A moment bootstrap for the Hubbard model on the rectangular lattice at n = 1

Spin-½ electrons move on an infinite two-dimensional lattice. The bond vectors, in the lattice basis, are of two types:
  α (chains): (1,0), with t = 1
  β (between chains): (0,1), with t = 0.5
Each site has four bonds.

  H = −Σ_bonds t T_ij + Σ_sites (U/2) q_i²,

with T_ij = Σ_σ (c†_iσ c_jσ + h.c.) and q_i = n_i − 1. Here U = 4. There is n = 1 electron per site, and e is the ground-state energy per site. Which families of operators raise the lower bound on e most?

Bounds on e are rounded outwards (lower ones down, upper ones up). Gaps and percentages come from the rounded bounds.

For any operators O_a, the matrix ⟨O_a† O_b⟩ is positive semidefinite. The expectation values (moments) of a ground state averaged over the symmetries of H, particle–hole included, obey this. So the least energy of all symmetric moments that do, and that have the given density, is a lower bound, which a sum of squares certifies. Sites are named by position, so 10 is the site at (1,0). The equation of motion
  [c↑(11), H] = −[c↑(01) + c↑(21)] − 0.5 [c↑(10) + c↑(12)] + 4(n↓(11) − ½) c↑(11)
suggests which O to try.

Positive density matrices on single bonds, kept throughout, give e ≥ −2.1623. At that optimum the amplitudes g = ⟨c†_i↑ c_j↑⟩ around a site have Σg² = 4 × 0.4744² ≈ 0.900, above Pauli's limit ⟨n↑⟩(1 − ⟨n↑⟩) = 0.500 × 0.500 ≈ 0.250. Operators are taken from windows: those of radius 0 to 2, counted in bonds, around the sites 00 10 20 hold 3, 11 and 23 sites. Taking as O every c_i and c†_i in the largest window gives −1.2227. That optimum has Σg² = 2 × 0.2747² + 2 × 0.1441² ≈ 0.192. The site is empty, spin up, spin down or doubly occupied with probabilities 0.041, 0.459, 0.459 and 0.041, for which Cauchy–Schwarz allows 0.459(√0.041 + √0.041)² ≈ 0.075, so no state has these moments. Adding b_iσ = (2n_i,−σ − 1)c_iσ gives −0.7709. With windows of radius 0, 1 and 2 this bound is −1.6132, −0.7989 and −0.7709.

Upper bounds come from trial states. Uncorrelated sites, filled at random so as to minimize just the on-site terms, have energy 0. A Hartree–Fock state in a doubled cell (local spins up to 0.38, hardly any net spin) gives e ≤ −0.5503. Separate strips holding 5/6 of the bonds, in matrix-product states of bond dimension 120, give e ≤ −0.6021. A gap is the distance from a lower bound to −0.6021, relative to the energy 0.6021 gained over the uncorrelated sites.

Each round now tries every remaining family and keeps the best. One-site operators fill the window of radius 2, and the others that of radius 1, which has 14 bonds. Here a pair i, j is a bond; a triple i, j, k is any three connected sites; l is two bonds from i; S is the spin. Adjoints and all spin components are included. The 4-site ρ is the density matrix of the sites 00 01 10 11. A ground state also has ⟨[H, O]⟩ = 0, which is tried for number-conserving O of low degree whose equation needs no new moments. Trials above a size limit were skipped. Each entry is the rise of the rounded lower bound, in percent of the distance 0.1688 from −0.7709 to the upper bound, and 0 stands for anything under 0.05.
family | new moments at first | round 1 | round 2 | round 3 | round 4 | round 5 | round 6
{n_i, n_i², S_i, c†_i c_j} | 157 | 0 | 0 | 0 | 0 | 0.1 | 0.1
{c_i c_i, c_i c_j} | 58 | 0 | 0 | 0 | 0 | 0 | 0
q_i c_j | 76 | 7.3 | 0.5 | 0.6 | 0.4 | kept | kept
S_i c_j | 98 | 27.7 | kept | kept | kept | kept | kept
c†_i c_j c_j | 75 | 1.9 | 0.3 | 0.7 | 0.4 | 0.5 | kept
S_i S_j | 48 | 0 | 0 | 0 | 0 | 0 | 0
S_i b_j | 98 | 15.2 | 8.6 | kept | kept | kept | kept
c†_i c_j c_k | 1096 | 5.0 | 4.2 | not tried | not tried | not tried | not tried
S_i c_l | 178 | 12.0 | 8.5 | 10.4 | kept | kept | kept
4-site ρ | 160 | 0 | 0.9 | 0.9 | 0.1 | 0.2 | 0.2
⟨[H, O]⟩ = 0 | 0 | no equations | no equations | no equations | no equations | no equations | 0.4
Once S_i c_j is in, the gain from 4-site ρ grows from 0% to 0.9%. Most of what q_i c_j offered in round 1 is also supplied by S_i c_j.

In the ladder each row adds to those above it. The last columns are some uncertified means at one optimum. Sums and limits use their unrounded values.
added | moments | largest matrix | seconds for this solve alone | lower bound | gap | q_i² | T_ij on α | T_ij on β | S_i·S_j on α | S_i·S_j on β | Σg² | its Cauchy–Schwarz limit
bonds only | 13 | 4 | <0.1 | −2.1623 | 259% | 0.342 | 1.897 | 1.897 | −0.494 | −0.494 | 0.900 | 0.225
c_i | 22 | 23 | <0.1 | −1.2227 | 103% | 0.082 | 1.099 | 0.577 | −0.688 | −0.466 | 0.192 | 0.075
b_i | 44 | 46 | <0.1 | −0.7709 | 28% | 0.190 | 0.969 | 0.362 | −0.459 | −0.269 | 0.134 | 0.154
S_i c_j | 142 | 74 | 0.1 | −0.7241 | 20% | 0.218 | 0.989 | 0.342 | −0.308 | −0.097 | 0.137 | 0.171
S_i b_j | 302 | 102 | 0.3 | −0.7096 | 18% | 0.229 | 0.988 | 0.359 | −0.300 | −0.101 | 0.138 | 0.176
S_i c_l | 659 | 142 | 1 | −0.6921 | 15% | 0.230 | 0.986 | 0.333 | −0.305 | −0.067 | 0.135 | 0.177
q_i c_j | 854 | 170 | 2 | −0.6915 | 15% | 0.230 | 0.986 | 0.333 | −0.304 | −0.068 | 0.135 | 0.177
c†_i c_j c_j | 1083 | 198 | 4 | −0.6906 | 15% | 0.230 | 0.985 | 0.332 | −0.303 | −0.069 | 0.135 | 0.177
⟨[H, O]⟩ = 0 | 1083 | 198 | 4 | −0.6899 | 15% | 0.232 | 0.986 | 0.338 | −0.303 | −0.067 | 0.136 | 0.178
A spin with four neighbours has Σ_j S_i·S_j ≥ −1.5. In the row 'b_i', a site holds a spin with probability 0.810, which allows −1.215, yet the sum is −1.455. The later rows respect this to 0.01.

From the bound −0.6899 after round 6, leaving out c_i costs 0.1656; b_i costs 0.1280; S_i c_l costs 0.0131; S_i b_j costs 0.0107; S_i c_j costs 0.0094; c†_i c_j c_j costs 0.0016; q_i c_j costs 0.0014; ⟨[H, O]⟩ = 0 costs 0.0007.

The gap 0.0878 of the best bound splits among the terms of H by the difference of their uncertified means:
term | coefficient per site | mean in the bound | in the best trial state | part of the gap
q_i² | 2 | 0.232 | 0.202 | −0.060
T_ij on α bonds | −1 | 0.986 | 0.919 | 0.067
T_ij on β bonds | −0.5 | 0.338 | 0.176 | 0.081

Result: −0.6899 ≤ e ≤ −0.6021, a gap of 15%. The best mean-field energy found, −0.5503, is too high by 0.0518 to 0.1396.